Two-electron density-matrix bounds for H₂BNH⁻, (6e, 5o)

The model geometry is planar Cs, with these bond lengths in Å: B–N 1.37; B–H1 1.26; B–H2 1.25; N–H3 1.03. Angles: H1–B–N 126°, H2–B–N 120°, H3–N–B 109°. Dihedral: H1–B–N–H3 0°. H is the Coulomb Hamiltonian of 6 electrons in the 5 natural orbitals of a ¹A′ CASSCF/cc-pVDZ solution, with 5 inner orbitals (5 a′) kept full. This finite model is defined by its integrals in double precision, and its lower bounds say nothing about the continuum.

Orbitals (Cs labels; main atomic weights):
1 (a′): on N; N 2s 64%, N 2p 21%
2 (a′): σ(B–N); N 2p 61%, B 2p 22%
3 (a″): π(B–N); N 2p 65%, B 2p 34%
4 (a″): π*(B–N); B 2p 59%, N 2p 35%
5 (a′): σ*(B–N); B 2s 29%, B 2p 27%, N 2p 20%

The determinant Φ with occupations |22200⟩ lies at −80.8538 hartree. E is H's lowest singlet eigenvalue, in millihartree (mEh) from there, and −E will be called the correlation energy. How closely does each positivity condition bound E, and what does it forbid?

Energy bounds are rounded outwards (lower ones down, upper ones up). The gaps and percentages that follow come from the printed numbers, and are rounded down where marked ≥.

⟨H⟩ is linear in the one- and two-electron density matrices (the moments), so its minimum under conditions that every state obeys is a lower bound, here certified in interval arithmetic. The minimizing moments are called the optimum. With annihilators a, occupations n = a†a and their total N, ⟨B†B⟩ ≥ 0 for any linear combination B of monomials aa (D), a†a† (Q) or a†a (G). For aaa (T1) or a†aa (T2), the three-electron terms cancel in ⟨B†B + BB†⟩ ≥ 0. The moments are spin-invariant, and obey the sum rules ⟨X(N − 6)⟩ = ⟨XS_z⟩ = 0 for X = 1 or a†a. So the 6 electrons form 6 singlet and 9 triplet pairs, and the 4 holes 3 and 3. The 106 distinct moments fill blocks of these sizes.
operators | A′ | A″
D, Q, spin 0 | 9 | 6
D, Q, spin 1 | 4 | 6
G, spin 0 | 13 | 12
G, spin 1 | 13 | 12
T1, spin 1/2 | 20 | 20
T1, spin 3/2 | 4 | 6
T2, spin 1/2 | 63 | 62
T2, spin 3/2 | 24 | 26

H couples Φ by V = 142 mEh to a function with occupations |22020⟩ that lies Δ = 809 above it, so those two alone reach about Δ/2 − √(V² + Δ²/4) = −24. Full CI (28 ¹A′ functions) gives a state Ψ with the leading weights |22200⟩ 0.964, |22020⟩ 0.021, |21111⟩ 0.010, |20202⟩ 0.0038, |02220⟩ 0.00053, |12111⟩ 0.00034 and occupations 1.998, 1.981, 1.947, 0.054, 0.019. Ψ proves E ≤ −55.0479 and is numerically exact, so a lower bound's gap to that is its own slack. Among cheaper upper bounds, CISD (16 functions) gives −54.05 and CISDT (24 functions) gives −54.12.

In the ladder, Pauli caps each spin orbital at one electron. An eigenvalue is the least value of a condition's mean square over B with coefficients of norm 1, and the last column has those below −10⁻⁵ of the next two conditions, at each optimum.
conditions | E ≥ | gap | gap over −E | seconds | eigenvalues
D | −1883 | 1827.9521 | 3321% | 0.01 | Q −1.9, G −5.5
D+Pauli | −1158 | 1102.9521 | 2004% | 0.01 | Q −1.0, G −2.9
DQ | −166.2 | 111.1521 | 202% | 0.01 | G −0.29, T1 −0.13
DG | −60.61 | 5.5621 | 10% | 0.02 | Q −0.014, T1 −0.0066
DQG | −56.520 | 1.4721 | 2.7% | 0.03 | T1 −0.00089, T2 −0.0017
DQG+T1 | −55.673 | 0.6251 | 1.1% | 0.04 | T2 −0.00044
DQG+T2 | −55.0839 | 0.0360 | 0.065% | 0.1 | –
DQG+T1+T2 | −55.0830 | 0.0351 | 0.064% | 0.1 | –

D alone lets orbital 1 [on N] hold 2.92 electrons, and Pauli closes 40% of the D gap.

The D+Pauli optimum violates Q, for example on orbitals 2 [σ(B–N)] and 3 [π(B–N)]. For B = a†₂↑a†₃↓, B†B = (1−n₂↑)(1−n₃↓) = 1 − n₂↑ − n₃↓ + n₂↑n₃↓ has the mean 0.004 in Ψ, but −0.472 in that optimum. In all, Q closes 90% of the D+Pauli gap. Imposing this inequality alone gives E ≥ −1102, or 5.6% of the gain from Q. All of Q on these 2 orbitals gives E ≥ −965, or 19% of that gain.

The DQ optimum violates G, for example on orbitals 2 [σ(B–N)], 3 [π(B–N)], 4 [π*(B–N)] and 5 [σ*(B–N)]. Take B₁ = a†₄↑a₃↑, B₂ = a†₃↓a₄↓ and B₃ = a†₂↑a₅↑.
rounded mean of | Ψ | DQ
B₁†B₁ = n₃↑(1−n₄↑) = n₃↑ − n₃↑n₄↑ | 0.972 | 0.949
B₂†B₂ = (1−n₃↓)n₄↓ = n₄↓ − n₃↓n₄↓ | 0.026 | 0.050
B₃†B₃ = (1−n₂↑)n₅↑ = n₅↑ − n₂↑n₅↑ | 0.009 | 0.050
B₁†B₂ = a†₃↑a₄↑a†₃↓a₄↓ = a†₃↑a†₃↓a₄↓a₄↑ | −0.142 | −0.218
B₁†B₃ = a†₃↑a₄↑a†₂↑a₅↑ = −a†₂↑a†₃↑a₅↑a₄↑ | 0.038 | 0.217
B₂†B₃ = a†₄↓a₃↓a†₂↑a₅↑ = −a†₂↑a†₄↓a₅↑a₃↓ | −0.008 | 0.000
For B = B₁ + 2B₂ − 2B₃, the last column gives ⟨B†B⟩ = 0.949 + 4×0.050 + 4×0.050 − 4×0.218 − 4×0.217 − 8×0.000 = −0.391, against 0.456 in Ψ. In all, G closes 99% of the DQ gap. Imposing this 3×3 block alone gives E ≥ −133.0, or 30% of the gain from G. All of G on these 4 orbitals gives E ≥ −58.14, or 99% of that gain.

The DG optimum violates Q, for example on orbitals 1 [on N], 3 [π(B–N)] and 4 [π*(B–N)]. Take B₁ = a†₄↑a†₄↓, B₂ = a†₃↑a†₃↓ and B₃ = a†₁↑a†₁↓.
rounded mean of | Ψ | DG
B₁†B₁ = (1−n₄↑)(1−n₄↓) = 1 − n₄↑ − n₄↓ + n₄↑n₄↓ | 0.968 | 0.966
B₂†B₂ = (1−n₃↑)(1−n₃↓) = 1 − n₃↑ − n₃↓ + n₃↑n₃↓ | 0.021 | 0.026
B₃†B₃ = (1−n₁↑)(1−n₁↓) = 1 − n₁↑ − n₁↓ + n₁↑n₁↓ | 0.001 | 0.001
B₁†B₂ = a₄↓a₄↑a†₃↑a†₃↓ = a†₃↑a†₃↓a₄↓a₄↑ | −0.142 | −0.151
B₁†B₃ = a₄↓a₄↑a†₁↑a†₁↓ = a†₁↑a†₁↓a₄↓a₄↑ | −0.023 | −0.050
B₂†B₃ = a₃↓a₃↑a†₁↑a†₁↓ = a†₁↑a†₁↓a₃↓a₃↑ | 0.003 | −0.001
For B = B₁ + 4B₂ + 5B₃, the last column gives ⟨B†B⟩ = 0.966 + 16×0.026 + 25×0.001 − 8×0.151 − 10×0.050 − 40×0.001 = −0.341, against 0.083 in Ψ. In all, Q closes 74% of the DG gap. Imposing this 3×3 block alone gives E ≥ −59.14, or 36% of the gain from Q. All of Q on these 3 orbitals gives E ≥ −58.81, or 44% of that gain.

The DQG optimum violates T1, for example on orbitals 2 [σ(B–N)], 4 [π*(B–N)] and 5 [σ*(B–N)]. Take B₁ = a₅↑a₄↑a₂↓ and B₂ = a₅↑a₄↓a₂↑ (braces are anticommutators).
rounded mean of | Ψ | DQG
{B₁†, B₁} = n₂↓n₄↑n₅↑ + (1−n₂↓)(1−n₄↑)(1−n₅↑) = 1 − n₂↓ − n₄↑ − n₅↑ + n₂↓n₄↑ + n₂↓n₅↑ + n₄↑n₅↑ | 0.00299 | 0.00274
{B₂†, B₂} = n₂↑n₄↓n₅↑ + (1−n₂↑)(1−n₄↓)(1−n₅↑) | 0.00086 | 0.00078
{B₁†, B₂} = [n₅↑ + (1−n₅↑)]a†₂↓a†₄↑a₄↓a₂↑ = a†₂↓a†₄↑a₄↓a₂↑ | 0.00149 | 0.00181
In the last column the cross term's size exceeds the Cauchy–Schwarz limit √(0.00274×0.00078) = 0.00146. For B = B₁ − 2B₂, ⟨B†B + BB†⟩ = 0.00274 + 4×0.00078 − 4×0.00181 = −0.00138, against 0.00047 in Ψ. In all, T1 closes 58% of the DQG gap. Imposing this 2×2 block alone gives E ≥ −56.515, or 0.6% of the gain from T1. All of T1 on these 3 orbitals gives E ≥ −56.502, or 2.1% of that gain.

The DQG optimum violates T2, for example on orbitals 2 [σ(B–N)], 4 [π*(B–N)] and 5 [σ*(B–N)]. Take B₁ = a†₄↓a₅↑a₄↑ and B₂ = a†₂↓a₅↑a₂↑.
rounded mean of | Ψ | DQG
{B₁†, B₁} = n₄↑(1−n₄↓)n₅↑ + (1−n₄↑)n₄↓(1−n₅↑) = n₄↓ − n₄↑n₄↓ + n₄↑n₅↑ − n₄↓n₅↑ | 0.00305 | 0.00236
{B₂†, B₂} = n₂↑(1−n₂↓)n₅↑ + (1−n₂↑)n₂↓(1−n₅↑) | 0.00078 | 0.00067
{B₁†, B₂} = [n₅↑ + (1−n₅↑)]a†₂↓a†₄↑a₄↓a₂↑ = a†₂↓a†₄↑a₄↓a₂↑ | 0.00149 | 0.00181
In the last column the cross term's size exceeds the Cauchy–Schwarz limit √(0.00236×0.00067) = 0.00126. For B = B₁ − B₂, ⟨B†B + BB†⟩ = 0.00236 + 0.00067 − 2×0.00181 = −0.00059, against 0.00085 in Ψ. In all, T2 closes 98% of the DQG gap. Imposing this 2×2 block alone gives E ≥ −56.498, or 1.5% of the gain from T2. All of T2 on these 3 orbitals gives E ≥ −56.441, or 5.5% of that gain.

The DQG+T1 optimum violates T2, for example on orbitals 1 [on N] and 4 [π*(B–N)]. For B = a†₁↓a₄↑a₁↑, {B†, B} = n₁↑(1−n₁↓)n₄↑ + (1−n₁↑)n₁↓(1−n₄↑) = n₁↓ − n₁↑n₁↓ + n₁↑n₄↑ − n₁↓n₄↑ has the mean 0.00001 in Ψ, but −0.00004 in that optimum. In all, T2 closes 94% of the DQG+T1 gap. Imposing this inequality alone gives E ≥ −55.664, or 1.5% of the gain from T2. All of T2 on these 2 orbitals gives E ≥ −55.664, or 1.5% of that gain.

The optima's moments, here and above, are uncertified. In this selection, n with no arrow counts both spins, and S is an orbital's spin.
rounded mean of | Ψ | DQG+T1+T2 | DQG+T1 | DQG | DQ
n₁ | 1.998 | 1.998 | 1.998 | 1.998 | 1.998
n₂ | 1.981 | 1.981 | 1.980 | 1.980 | 1.901
n₃ | 1.947 | 1.947 | 1.946 | 1.944 | 1.900
n₄ | 0.054 | 0.054 | 0.055 | 0.057 | 0.101
n₅ | 0.019 | 0.020 | 0.020 | 0.021 | 0.100
a†₄↑a†₄↓a₃↓a₃↑ | −0.142 | −0.142 | −0.143 | −0.148 | −0.218
a†₅↑a†₅↓a₂↓a₂↑ | −0.063 | −0.064 | −0.064 | −0.067 | −0.218
a†₄↑a†₄↓a₁↓a₁↑ | −0.023 | −0.023 | −0.023 | −0.024 | −0.029
S₂·S₅ | −0.007 | −0.006 | −0.007 | −0.007 | 0.000
S₃·S₄ | −0.007 | −0.006 | −0.007 | −0.006 | 0.000

So −55.0830 ≤ E ≤ −55.0479. CISD provably holds at least 54.05/56.520 ≥ 95.6% of the correlation energy by DQG, and 54.05/55.0830 ≥ 98.1% by DQG+T1+T2.